Three-spin clusters in a Heisenberg magnet on a graph of five sites and five bonds

Site i has spin sᵢ and spin vector Sᵢ (ħ = 1). Enclose the lowest eigenvalue E₀ of
  (a) H = 3S₁·S₂ + 3S₁·S₃ + 4S₂·S₄ + 4S₃·S₄ + 4S₄·S₅, with all spins 1/2
  (b) H = 4S₁·S₂ + 4S₁·S₃ + 4S₂·S₄ + 4S₃·S₄ + 3S₄·S₅, with all spins 1/2
  (c) H = S₁·S₂ + S₁·S₃ + S₂·S₄ + S₃·S₄ + S₄·S₅, with all spins 1/2

Bounds are rounded outwards (lower ones down, upper ones up). Percentages come from the rounded numbers as printed.

(a) Giving each term its own lowest eigenvalue, E₀ ≥ −27/2. On the doublets of three spins ½, the swaps 2Sᵢ·Sⱼ + ½ act as reflections in mirrors 60° apart. So a cluster with couplings u, v, w has the levels −(u + v + w)/4 ± R/2, with R² = u² + v² + w² − uv − uw − vw, and a quartet at (u + v + w)/4. Split H into these parts:
  3S₁·S₂ + 3S₁·S₃ has R² = 9 + 9 − 9 = 9, minimum −3
  2S₂·S₄ + 2S₃·S₄ has R² = 4 + 4 − 4 = 4, minimum −2
  2S₂·S₄ + 2S₄·S₅ has R² = 4, minimum −2
  2S₃·S₄ + 2S₄·S₅ has R² = 4, minimum −2
The shared terms add up: 2 + 2 = 4 for S₂·S₄, S₃·S₄, S₄·S₅. So E₀ ≥ −9.

For an upper bound, take −4a + 5b − 2c + d, where a = (1,2)(4,5), b = (1,3)(2,4), c = (1,5)(2,3), d = (1,4)(3,5) are products of singlets (↑↓ − ↓↑)/√2, with the free spin up. Between two of them, Sᵢ·Sⱼ is −3/4 or 3/4 times the overlap if their bonds link i to j in an odd or even number of steps, and otherwise 0. So
  ⟨a|H|a⟩ = (3/4)(−3 − 4) = −21/4
  ⟨a|b⟩ = −1/4, ⟨a|H|b⟩ = (−3/16)(−3 − 3 − 4 − 4 − 4) = 27/8
  ⟨a|c⟩ = −1/4, ⟨a|H|c⟩ = (−3/16)(−3 + 3 − 4 + 4 − 4) = 3/4
  ⟨a|d⟩ = 1/4, ⟨a|H|d⟩ = (3/16)(−3 − 3 + 4 + 4 − 4) = −3/8
  ⟨b|H|b⟩ = (3/4)(−3 − 4) = −21/4
  ⟨b|c⟩ = 1/4, ⟨b|H|c⟩ = (3/16)(3 − 3 − 4 + 4 + 4) = 3/4
  ⟨b|d⟩ = −1/4, ⟨b|H|d⟩ = (−3/16)(3 − 3 − 4 + 4 − 4) = 3/4
  ⟨c|H|c⟩ = (3/4)(0) = 0
  ⟨c|d⟩ = −1/4, ⟨c|H|d⟩ = (−3/16)(−3 + 3 + 4 − 4 + 4) = −3/4
  ⟨d|H|d⟩ = (3/4)(0) = 0
and ⟨H⟩ = [16·(−21/4) − 40·(27/8) + 16·(3/4) − 8·(−3/8) + 25·(−21/4) − 20·(3/4) + 10·(3/4) − 4·(−3/4)]/[16 − 40·(−1/4) + 16·(−1/4) − 8·(1/4) + 25 − 20·(1/4) + 10·(−1/4) + 4 − 4·(−1/4) + 1] = −453/58 ≤ −7.8103.

Hence −9 ≤ E₀ ≤ −7.8103, a gap of 15% of the trial energy's depth below the spectrum's mean (at 0). Numerically (uncertified) E₀ ≈ −7.8226, so the lower bound has 99% of the slack.

(b) Term by term, E₀ ≥ −57/4. Split H into these parts:
  4S₁·S₂ + 4S₁·S₃ has R² = 16 + 16 − 16 = 16, minimum −4
  (5/2)S₂·S₄ + (5/2)S₃·S₄ has R² = 25/4 + 25/4 − 25/4 = 25/4, minimum −5/2
  (3/2)S₂·S₄ + (3/2)S₄·S₅ has R² = 9/4 + 9/4 − 9/4 = 9/4, minimum −3/2
  (3/2)S₃·S₄ + (3/2)S₄·S₅ has R² = 9/4, minimum −3/2
Here 5/2 + 3/2 = 4 for S₂·S₄, S₃·S₄; 3/2 + 3/2 = 3 for S₄·S₅. So E₀ ≥ −19/2 = −9.5.

For an upper bound, take 2a + 2b − c − d, where a = (1,2)(3,4), b = (1,3)(2,4), c = (1,2)(4,5), d = (1,3)(4,5). So
  ⟨a|H|a⟩ = (3/4)(−4 − 4) = −6
  ⟨a|b⟩ = 1/2, ⟨a|H|b⟩ = (3/8)(−4 − 4 − 4 − 4) = −6
  ⟨a|c⟩ = −1/2, ⟨a|H|c⟩ = (−3/8)(−4 − 4 − 3) = 33/8
  ⟨a|d⟩ = −1/4, ⟨a|H|d⟩ = (−3/16)(−4 − 4 − 4 − 4 − 3) = 57/16
  ⟨b|H|b⟩ = (3/4)(−4 − 4) = −6
  ⟨b|c⟩ = −1/4, ⟨b|H|c⟩ = (−3/16)(−4 − 4 − 4 − 4 − 3) = 57/16
  ⟨b|d⟩ = −1/2, ⟨b|H|d⟩ = (−3/8)(−4 − 4 − 3) = 33/8
  ⟨c|H|c⟩ = (3/4)(−4 − 3) = −21/4
  ⟨c|d⟩ = 1/2, ⟨c|H|d⟩ = (3/8)(−4 − 4 − 3) = −33/8
  ⟨d|H|d⟩ = (3/4)(−4 − 3) = −21/4
and ⟨H⟩ = [4·(−6) + 8·(−6) − 4·(33/8) − 4·(57/16) + 4·(−6) − 4·(57/16) − 4·(33/8) − 21/4 + 2·(−33/8) − 21/4]/[4 + 8·(1/2) − 4·(−1/2) − 4·(−1/4) + 4 − 4·(−1/4) − 4·(−1/2) + 1 + 2·(1/2) + 1] = −235/28 ≤ −8.3928.

Hence −9.5 ≤ E₀ ≤ −8.3928, a gap of 13% of the trial energy's depth below the spectrum's mean (at 0). Numerically E₀ ≈ −8.4415, so the lower bound has 96% of the slack.

(c) Term by term, E₀ ≥ −15/4. Split H into these parts:
  S₁·S₂ + S₁·S₃ has R² = 1 + 1 − 1 = 1, minimum −1
  (1/2)S₂·S₄ + (1/2)S₃·S₄ has R² = 1/4 + 1/4 − 1/4 = 1/4, minimum −1/2
  (1/2)S₂·S₄ + (1/2)S₄·S₅ has R² = 1/4, minimum −1/2
  (1/2)S₃·S₄ + (1/2)S₄·S₅ has R² = 1/4, minimum −1/2
Here 1/2 + 1/2 = 1 for S₂·S₄, S₃·S₄, S₄·S₅. So E₀ ≥ −5/2 = −2.5.

For an upper bound, take −4a + 5b − 2c + d, where a = (1,2)(4,5), b = (1,3)(2,4), c = (1,5)(2,3), d = (1,4)(3,5). So
  ⟨a|H|a⟩ = (3/4)(−1 − 1) = −3/2
  ⟨a|b⟩ = −1/4, ⟨a|H|b⟩ = (−3/16)(−1 − 1 − 1 − 1 − 1) = 15/16
  ⟨a|c⟩ = −1/4, ⟨a|H|c⟩ = (−3/16)(−1 + 1 − 1 + 1 − 1) = 3/16
  ⟨a|d⟩ = 1/4, ⟨a|H|d⟩ = (3/16)(−1 − 1 + 1 + 1 − 1) = −3/16
  ⟨b|H|b⟩ = (3/4)(−1 − 1) = −3/2
  ⟨b|c⟩ = 1/4, ⟨b|H|c⟩ = (3/16)(1 − 1 − 1 + 1 + 1) = 3/16
  ⟨b|d⟩ = −1/4, ⟨b|H|d⟩ = (−3/16)(1 − 1 − 1 + 1 − 1) = 3/16
  ⟨c|H|c⟩ = (3/4)(0) = 0
  ⟨c|d⟩ = −1/4, ⟨c|H|d⟩ = (−3/16)(−1 + 1 + 1 − 1 + 1) = −3/16
  ⟨d|H|d⟩ = (3/4)(0) = 0
and ⟨H⟩ = [16·(−3/2) − 40·(15/16) + 16·(3/16) − 8·(−3/16) + 25·(−3/2) − 20·(3/16) + 10·(3/16) − 4·(−3/16)]/[16 − 40·(−1/4) + 16·(−1/4) − 8·(1/4) + 25 − 20·(1/4) + 10·(−1/4) + 4 − 4·(−1/4) + 1] = −255/116 ≤ −2.1982.

Hence −2.5 ≤ E₀ ≤ −2.1982, a gap of 14% of the trial energy's depth below the spectrum's mean (at 0). Numerically E₀ ≈ −2.2016, so the lower bound has 99% of the slack.